The first electron miniband of a GaAs/AlGaAs superlattice with five layers in 20 nm

At zero in-plane momentum, an electron's envelope u(z) has H = −(d/dz) p (d/dz) + V, with p = (38.1/m) meV nm² for a relative mass m. These model layers repeat without end:

layer | material | d (nm) | V (meV) | m
1 | Al0.2Ga0.8As | 1 | 165 | 0.084
2 | GaAs | 7 | 0 | 0.067
3 | Al0.1Ga0.9As | 4 | 85 | 0.075
4 | Al0.2Ga0.8As | 2 | 165 | 0.084
5 | GaAs | 6 | 0 | 0.067

Enclose miniband 1 for all Bloch vectors, in meV.

All bounds are rounded outwards (lower ones down, upper ones up). Widths, gaps and percentages come from the printed bounds.

A free (Neumann) cut lets u jump, so it can only lower the levels. A hard (Dirichlet) one forces u = 0, and can only raise them. Neither leaves any dependence on the Bloch vector. Cutting all five interfaces leaves boxes with levels V + p(jπ/d)², from j = 0 if free and j = 1 if hard. Here p ≈ 453.6, 569, 508, 453.6, 569 and pπ²/d² ≈ 4477, 115, 313, 1119, 156. Rounded outwards, the free levels start 0, 0 and the hard ones 115, 156.

Cutting through the middles of layers 1 and 4 leaves two wells.

between layers | lowest free levels ≥ | lowest hard levels ≤
1 and 4 | 25.2, 108.8 | 51.7, 179.3
4 and 1 | 26.6 | 94.3

Sorted, these put miniband 1 in [25.2, 51.7] and miniband 2 above 26.6, which doesn't separate them.

Each level is certified by a count. A layer's solution with end values u and w gives ⟨H − E⟩ = a(u² + w²) − 2buw, where q = √(|E − V|/p), a = pq cot qd and b = pq/sin qd (hyperbolic if E < V). Adding these forms gives an exact Schur complement, a cyclic matrix in which neighbouring interfaces couple by −b (the last by +b if u is antiperiodic). So the levels below E number Σ ⌊qd/π⌋, over layers with E > V, plus that matrix's negative pivots (Wittrick–Williams).

By Floquet theory the bottom of miniband 1 is the first periodic level. At E = 27.1, with p and q unrounded in the later columns:

layer | E − V | q | qd | a | b
1 | −137.9 | 0.5514 | 0.551 | 498.63 | 431.38
2 | 27.1 | 0.2183 | 1.528 | 5.30 | 124.25
3 | −57.9 | 0.3376 | 1.350 | 196.19 | 95.28
4 | −137.9 | 0.5514 | 1.103 | 312.04 | 186.60
5 | 27.1 | 0.2183 | 1.310 | 33.15 | 128.49

From the interface before layer 1, the diagonal is 531.78, 503.93, 201.49, 508.23, 345.19 and the corner entry −128.49. These rounded entries have pivots 532, 154, 101, 419, 5.0, of the same signs as the exact ones, so the count is 0 + 0 = 0 and the bottom is above 27.1.

The top of miniband 1 is the first antiperiodic level. At E = 30.5:

layer | E − V | q | qd | a | b
1 | −134.5 | 0.5446 | 0.545 | 497.54 | 431.91
2 | 30.5 | 0.2316 | 1.621 | −6.64 | 131.86
3 | −54.5 | 0.3275 | 1.310 | 192.51 | 96.82
4 | −134.5 | 0.5446 | 1.089 | 310.08 | 187.46
5 | 30.5 | 0.2316 | 1.390 | 24.13 | 133.89

From the interface before layer 1, the diagonal is 521.67, 490.90, 185.87, 502.59, 334.21 and the corner entry 133.89. These rounded entries have pivots 522, 133, 55.4, 334, −9.3, of the same signs as the exact ones, so the count is 0 + 1 = 1 and the top is below 30.5.

Bisecting on the same count gives the levels for each choice of cut:

cut at | bottom ≥ | top ≤ | excess over the last row's width | time
every interface | 0 | 115 | 3460% | –
every barrier | 25.2 | 51.7 | 720% | 81 ms
middle of layer 1 only | 25.3 | 49.7 | 655% | 37 ms on average
middle of layer 2 only | 25.3 | 47.6 | 590% | –
middle of layer 3 only | 25.04 | 32.15 | 120% | –
middle of layer 4 only | 25.89 | 31.02 | 59% | –
middle of layer 5 only | 23.7 | 37.3 | 321% | –
no cut | 27.19 | 30.42 | – | 30 ms

The free cut in layer 1 loses about 1.9 at the bottom. Adding γu² just after it and subtracting γu² just before it changes nothing in the uncut crystal, but makes the bound 26.56 at γ = 14, 27.19 at γ = 28 and 23.79 at γ = 56 meV nm. These γ are chosen from the uncut crystal's edge state, as about half, once and twice its p(du/dz)/u ≈ 27.9 there.

With no cut, the bottom is also at most 27.20 and the top at least 30.41, so the width lies in [3.21, 3.23]. Miniband 2 starts in [55.87, 55.88], so the gap above lies in [25.45, 25.47].